Quantum Max Cut on a graph with 7 vertices and 17 edges

On 7 qubits, hᵢⱼ = (1 − SWAPᵢⱼ)/2 projects on a singlet. Bound the top eigenvalue λ of Σ hᵢⱼ over the 17 edges 1–2, 1–5, 1–7, 2–3, 2–4, 2–5, 2–6, 3–4, 3–5, 3–6, 3–7, 4–5, 4–6, 4–7, 5–6, 5–7, 6–7.

Bounds are rounded outwards (lower ones down, upper ones up). Percentages come from the printed bounds, and the share of λ that the matching achieves is rounded down.

Any state's score bounds λ from below. A maximum cut, {1,3,4,6} | {2,5,7}, misses 2–5, 3–4, 3–6, 4–6, 5–7, and scores 12/2 as a product state. Singlets on the matching 1–7, 2–6, 3–4 leave 1/4 on the other edges, and score 3 + 14/4 = 6.5.

From above, a star of d edges has Σh ≤ (d+1)/2, so the positive parts of 2⟨h⟩ − 1 form a fractional matching. Its dual, yᵢ + yⱼ ≥ 1 with y = 1/2 on every vertex, gives λ ≤ (17 + 3.5)/2 = 10.25.

Squares of Hermitian operators are nonnegative, and expand by h² = h and {hᵢⱼ, hᵢₖ} = (hᵢⱼ + hᵢₖ − hⱼₖ)/2. Images are under the 12 symmetries generated by (4 6), (3 4) and (2 7).
  (2 − (h₁₂ + h₁₅ + h₁₇))² = 4 − 2(h₁₂ + h₁₅ + h₁₇) − 0.5(h₂₅ + h₂₇ + h₅₇), weight 60
  (7 − 3(h₁₂ + h₂₃ + h₂₄ + h₂₅ + h₂₆))² = 49 − 15(h₁₂ + h₂₃ + h₂₄ + h₂₅ + h₂₆) − 4.5(h₁₃ + h₁₄ + h₁₅ + h₁₆ + h₃₄ + h₃₅ + h₃₆ + h₄₅ + h₄₆ + h₅₆), weight 8, 2 images
  (9 − 4(h₂₃ + h₃₅ + h₃₇) − 5(h₃₄ + h₃₆))² = 81 − 20(h₂₃ + h₃₅ + h₃₇) − 22.5(h₃₄ + h₃₆) − 10(h₂₄ + h₂₆ + h₄₅ + h₄₇ + h₅₆ + h₆₇) − 8(h₂₅ + h₂₇ + h₅₇) − 12.5h₄₆, weight 3, 3 images
  (7 − 3(h₁₅ + h₂₅ + h₃₅ + h₄₅ + h₅₆ + h₅₇))² ≤ 49 − 10.5(h₁₅ + h₂₅ + h₃₅ + h₄₅ + h₅₆ + h₅₇) − 4.5(h₁₂ + h₁₇ + h₂₃ + h₂₄ + h₂₆ + h₃₄ + h₃₆ + h₃₇ + h₄₆ + h₄₇ + h₆₇) (non-edges dropped), weight 8
The weighted sum is ≥ 0, with constant 60×4 + 2×8×49 + 3×3×81 + 8×49 = 2145. Dropping non-edges, each coefficient of −h should reach 276:
  1–2, 1–7: 60×2 + 8×15 + 8×4.5 = 276
  1–5: 60×2 + 2×8×4.5 + 8×10.5 = 276
  2–3, 2–4, 2–6, 3–7, 4–7, 6–7: 8×15 + 3×20 + 2×3×10 + 8×4.5 = 276
  2–5, 5–7: 60×0.5 + 8×15 + 3×3×8 + 8×10.5 = 306
  3–4, 3–6, 4–6: 3×8×4.5 + 2×3×22.5 + 3×12.5 = 280.5
  3–5, 4–5, 5–6: 2×8×4.5 + 3×20 + 2×3×10 + 8×10.5 = 276
So λ ≤ 2145/276 < 7.7718.

Diagonalization certifies 7.49999 ≤ λ ≤ 7.50001. Measured from the lower end, the stars are 37% off and these squares 3.6%. At level k of a hierarchy, a semidefinite program finds the best sum of squares of degree-k polynomials in Paulis or swaps:
  Pauli level 1 (8 moments): λ ≤ 9.5001, 27% off
  swap level 1 (28 moments): λ ≤ 7.5840, 1.1% off
  Pauli level 2 (28 moments): λ ≤ 7.5531, 0.71% off
  swap level 2 (44 moments, 0.2 s): λ ≤ 7.50001, <0.001% off

Uncertified ⟨h⟩ at swap level 1 (in brackets, the top eigenstate), for one edge of each symmetry class: 0.66 (0.62) on 1–2, 0.63 (0.62) on 1–5, 0.54 (0.62) on 2–3, 0.05 (0.00) on 2–5, 0.23 (0.00) on 3–4, 0.53 (0.62) on 3–5. The relaxation puts 7.779 on the 21 pairs within {1…7}, where a total spin ≥ 1/2 allows (7 − 1)(7 + 3)/8 = 7.5. That constraint alone gives 7.50001, closing over 99% of the gap.

Total spin 7/2 scores 0. For each lower total spin S, the top eigenvalue, and its bound from swap level 1 with ⟨hS²⟩ = S(S+1)⟨h⟩ imposed:
  S = 5/2, irrep [6,1], dimension 7 − 1 = 6: 3.5; bound 3.501
  S = 3/2, irrep [5,2], dimension 21 − 7 = 14: 6; bound 6.001
  S = 1/2, irrep [4,3], dimension 35 − 21 = 14: 7.5; bound 7.501
Only S = 1/2 has a bound reaching λ.

By the printed squares alone, the matching achieves 6.5/7.7718 ≥ 83.6% of λ.